Consistent marginals for the ferromagnetic Ising chain in a tilted field

Each site n ∈ ℤ has a spin ½, with Pauli matrices Xₙ, Yₙ, Zₙ, and

H = Σₙ [−XₙXₙ₊₁ − Zₙ − 0.25 Xₙ].

Bound the ground-state energy per site, e, by requiring a cluster's density matrix to look translation invariant.

Gaps and percentages come from the printed, rounded numbers, unless stated otherwise.

On sites 1, 2, 3, sharing each term equally among its copies gives

K = −(1/2) (X₁X₂ + X₂X₃) − (1/3) (Z₁ + Z₂ + Z₃) − (1/12) (X₁ + X₂ + X₃),

whose translates add up to H. The lowest of the 8 levels of K is −1.5002. So e ≥ −1.5002 (bounds are verified and rounded outwards). Averaged over translations, the true state has the same reduced density matrix (marginal) on sites 1, 2 and on 2, 3, and minimizing ⟨K⟩ under that condition raises the bound to −1.4837. To see what matters, each row below requires one more operator to have the same mean on all its copies in the cluster. Each was picked for its gain and simplicity, from up to 13 tried at that step.

operator | copies' means in the previous optimal density matrix | e ≥ | part of the full gain so far
Zₙ | 0.57, 0.42, 0.57 | −1.4881 | 73%
Xₙ | 0.832, 0.817, 0.832 | −1.4837 | 100%

The multipliers of these conditions add terms that cancel between translates. Rounded, they give the certificate

K′ = −0.5 X₁X₂ − 0.5 X₂X₃ − 0.1 Z₁ − 0.8 Z₂ − 0.1 Z₃ + 0.2 X₁ − 0.65 X₂ + 0.2 X₃.

The lowest of the 8 levels of K′ is −1.4839. So e ≥ −1.4839. The last row's −1.4837 uses the multipliers before rounding, in a separate certificate.

On sites 1…4, equal shares give −1.49721, and equal marginals on 1, 2, 3 and on 2, 3, 4 give −1.47957.

operator | copies' means in the previous optimal density matrix | e ≥ | part of the full gain so far | lost if only this row is dropped (from unrounded values)
Zₙ | 0.59, 0.41, 0.41, 0.59 | −1.48368 | 77% | 40%
Xₙ | 0.855, 0.848, 0.848, 0.855 | −1.48180 | 87% | 19%
XₙXₙ₊₁ | 0.795, 0.766, 0.795 | −1.47957 | 100% | 13%

Rounded, the multipliers of these conditions give

K″ = −0.26 X₁X₂ − 0.48 X₂X₃ − 0.26 X₃X₄ − 0.02 Z₁ − 0.48 Z₂ − 0.48 Z₃ − 0.02 Z₄ + 0.16 X₁ − 0.285 X₂ − 0.285 X₃ + 0.16 X₄.

The lowest of the 16 levels of K″ is −1.479843. So e ≥ −1.47985. The last row's −1.47957 uses the multipliers before rounding, in a separate certificate.

Matrix-product states of bond dimension χ give e ≤ −1.478758 (χ = 2) and −1.478760 (χ = 4 to 32). The best product state found has −1.470901, so the correlation energy is about 0.007859. The table's three lower bounds impose no condition, equal means for the terms of H, and equal marginals. The gap from the third to −1.478760 is given relative to the correlation energy.

cluster | states | no condition | terms of H | marginals | gap | time
1, 2 | 4 | −1.518 | −1.518 | −1.518 | 499% | 0.4 s
1, 2, 3 | 8 | −1.5002 | −1.4837 | −1.4837 | 63% | 0.02 s
1…4 | 16 | −1.49721 | −1.47957 | −1.47957 | 10% | 0.02 s
1…5 | 32 | −1.496 | −1.47894 | −1.47892 | 2.0% | 0.04 s
1…6 | 64 | −1.494 | −1.478817 | −1.478792 | 0.41% | 0.1 s
1…7 | 128 | −1.493 | −1.478789 | −1.478767 | 0.089% | 2 s

Hence −1.478767 ≤ e ≤ −1.478760. The lower bound comes from the marginals on sites 1…7, by a separate certificate that is not printed.

uncertified mean | optimum on 3 spins | on 7 | trial state
XₙXₙ₊₁ | 0.783 | 0.790 | 0.790
Zₙ | 0.492 | 0.470 | 0.470
Xₙ | 0.837 | 0.874 | 0.874

The optimum has entropy under 0.01 bits on sites 1, 2, 3 but 0.11 on 1, 2, a drop that no translation-invariant state can have. On 1…7 the drop is 0.037 bits.

With coefficient g on O = Xₙ, equal marginals within sites 1…6 and freshly optimized trial states with χ ≤ 16 give:

g | e ≥ | e ≤ | product state | gap | ⟨O⟩ at the optimum | in the trial state
−0.125 | −1.37182 | −1.37153 | −1.35944 | 2.4% | 0.831 | 0.837
−0.25 | −1.478792 | −1.478760 | −1.470901 | 0.41% | 0.874 | 0.874
−0.375 | −1.589435 | −1.589429 | −1.583958 | 0.11% | 0.895 | 0.895
−0.5 | −1.702290 | −1.702288 | −1.698320 | 0.050% | 0.910 | 0.910
−0.75 | −1.932392 | −1.932391 | −1.930129 | 0.044% | 0.929 | 0.929